A one-dimensional mixture of two Bose gases and two Fermi gases with contact repulsion

Spinless particles fill an infinite line, with ħ = 1, total density 1 and pair potentials λc δ(x − x′). We bound the ground-state energy per particle, E, at λ = 0.05, 0.1, 1 and 2.

Species | Density | Mass | c with A | c with B | c with C | c with D
A (boson) | 0.5 | 1 | 6 | 1 | 4 | 4
B (boson) | 0.2 | 1 | 1 | 6 | 2 | 1
C (fermion) | 0.1 | 1 | 4 | 2 | – | 1
D (fermion) | 0.2 | 1 | 4 | 1 | 1 | –

Bounds on E and e(γ) are rounded outwards (lower ones down, upper ones up). Gaps come from the printed numbers.

A Lieb–Liniger gas of density n, inverse mass μ and coupling g has the energy density μn³e(γ)/2, with γ = g/(μn). Here e rises from γ at weak coupling to π²/3, and is enclosed from its integral equation, at the unrounded γ. The lowest state of any symmetry is bosonic, so this is a lower bound for any set of species that share μ and g. Split H into such pieces, where the μ's of those that hold a species add to at most its 1/mass, and the g's of those that hold a pair to at most its λc. The pieces' energies add to a lower bound. Like fermions never meet, so their coupling counts as ∞.

λ | Piece | n | μ | g | γ | e(γ) ≥ | Energy
0.05 | ABCD | 1 | 0.15 | 0.05 | 0.333 | 0.2588 | 0.01941
0.05 | AC | 0.6 | 0.54 | 0.1 | 0.309 | 0.2420 | 0.01411
0.05 | AD | 0.7 | 0.31 | 0.15 | 0.691 | 0.4778 | 0.02540
0.05 | BC | 0.3 | 0.14 | 0.05 | 1.19 | 0.7290 | 0.00138
0.05 | B | 0.2 | 0.71 | 0.2 | 1.41 | 0.8243 | 0.00234
0.05 | C | 0.1 | 0.17 | ∞ | ∞ | 3.289 | 0.00028
0.05 | D | 0.2 | 0.54 | ∞ | ∞ | 3.289 | 0.00710
So E ≥ 0.0700. Unused coupling: AC 0.05.
0.1 | ABCD | 1 | 0.2 | 0.1 | 0.500 | 0.36597 | 0.03660
0.1 | AC | 0.6 | 0.37 | 0.2 | 0.901 | 0.58965 | 0.02356
0.1 | AD | 0.7 | 0.425 | 0.3 | 1.01 | 0.64324 | 0.04688
0.1 | BC | 0.3 | 0.19 | 0.1 | 1.75 | 0.96169 | 0.00247
0.1 | B | 0.2 | 0.61 | 0.4 | 3.28 | 1.4226 | 0.00347
0.1 | C | 0.1 | 0.24 | ∞ | ∞ | 3.2898 | 0.00039
0.1 | D | 0.2 | 0.375 | ∞ | ∞ | 3.2898 | 0.00493
So E ≥ 0.1183. Unused coupling: AC 0.1.
1 | ABCD | 1 | 0.35 | 1 | 2.86 | 1.313 | 0.2298
1 | AC | 0.6 | 0.16 | 2 | 20.8 | 2.743 | 0.0474
1 | AD | 0.7 | 0.49 | 3 | 8.75 | 2.213 | 0.1860
1 | BC | 0.3 | 0.49 | 1 | 6.80 | 2.019 | 0.0134
1 | B | 0.2 | 0.16 | 4 | 125 | 3.187 | 0.0020
1 | D | 0.2 | 0.16 | ∞ | ∞ | 3.289 | 0.0021
So E ≥ 0.480. Unused coupling: AC 1.
2 | ABCD | 1 | 0.5 | 2 | 4.00 | 1.584 | 0.3960
2 | AD | 0.7 | 0.5 | 6 | 17.1 | 2.646 | 0.2269
2 | BC | 0.3 | 0.5 | 2 | 13.3 | 2.501 | 0.0169
So E ≥ 0.639. Unused coupling: AA 4, AC 6, BB 8.

From above, a group of species shares one Lieb–Liniger wavefunction, with μ averaged over its particles and g over its pairs. Groups that overlap are independent, and add the mean field λc n n′ for each two of their species. Separate domains divide the line; n is then the density inside one, and its energy is weighted by its share.

λ | Group | Domain (share) | n | μ | g | γ | e(γ) ≤ | Energy
0.05 | A | 1 (1) | 0.5 | 1 | 0.3 | 0.600 | 0.4259 | 0.02662
0.05 | B | 1 (1) | 0.2 | 1 | 0.3 | 1.50 | 0.8624 | 0.00345
0.05 | C | 1 (1) | 0.1 | 1 | ∞ | ∞ | 3.290 | 0.00165
0.05 | D | 1 (1) | 0.2 | 1 | ∞ | ∞ | 3.290 | 0.01316
Mean field adds 0.04000, so E ≤ 0.0849.
0.1 | A | 1 (1) | 0.5 | 1 | 0.6 | 1.20 | 0.7334 | 0.04584
0.1 | B | 1 (1) | 0.2 | 1 | 0.6 | 3.00 | 1.353 | 0.00541
0.1 | C | 1 (1) | 0.1 | 1 | ∞ | ∞ | 3.290 | 0.00165
0.1 | D | 1 (1) | 0.2 | 1 | ∞ | ∞ | 3.290 | 0.01316
Mean field adds 0.08000, so E ≤ 0.1461.
1 | A | 1 (0.67) | 50/67 | 1 | 6 | 8.04 | 2.151 | 0.2995
1 | B | 1 (0.67) | 20/67 | 1 | 6 | 20.1 | 2.727 | 0.0243
1 | C | 2 (0.33) | 10/33 | 1 | ∞ | ∞ | 3.290 | 0.0151
1 | D | 2 (0.33) | 20/33 | 1 | ∞ | ∞ | 3.290 | 0.1208
Mean field adds 0.2099, so E ≤ 0.670.
2 | A | 1 (0.69) | 50/69 | 1 | 12 | 16.6 | 2.628 | 0.3450
2 | B | 1 (0.69) | 20/69 | 1 | 12 | 41.4 | 2.995 | 0.0252
2 | C | 2 (0.31) | 10/31 | 1 | ∞ | ∞ | 3.290 | 0.0171
2 | D | 2 (0.31) | 20/31 | 1 | ∞ | ∞ | 3.290 | 0.1369
Mean field adds 0.4189, so E ≤ 0.944.

Method | λ = 0.05 | λ = 0.1 | λ = 1 | λ = 2
E ≥, pieces of one species (0.04 s per λ) | 0.0448 | 0.0660 | 0.178 | 0.202
E ≥, pieces of up to two species (0.1 s) | 0.0648 | 0.1080 | 0.397 | 0.478
E ≥, pieces of up to three species (0.2 s) | 0.0696 | 0.1175 | 0.464 | 0.599
E ≥, pieces of up to four species (0.3 s) | 0.0700 | 0.1183 | 0.480 | 0.639
E ≤, all independent | 0.0849 | 0.1461 | 0.979 | 1.803
E ≤, one group | 1.6450 | 1.6450 | 1.645 | 1.645
E ≤, all apart | 0.2770 | 0.3949 | 1.116 | 1.328
E ≤, best grouping | 0.0849 | 0.1461 | 0.670 | 0.944
best gap/upper bound | 18% | 19% | 28% | 32%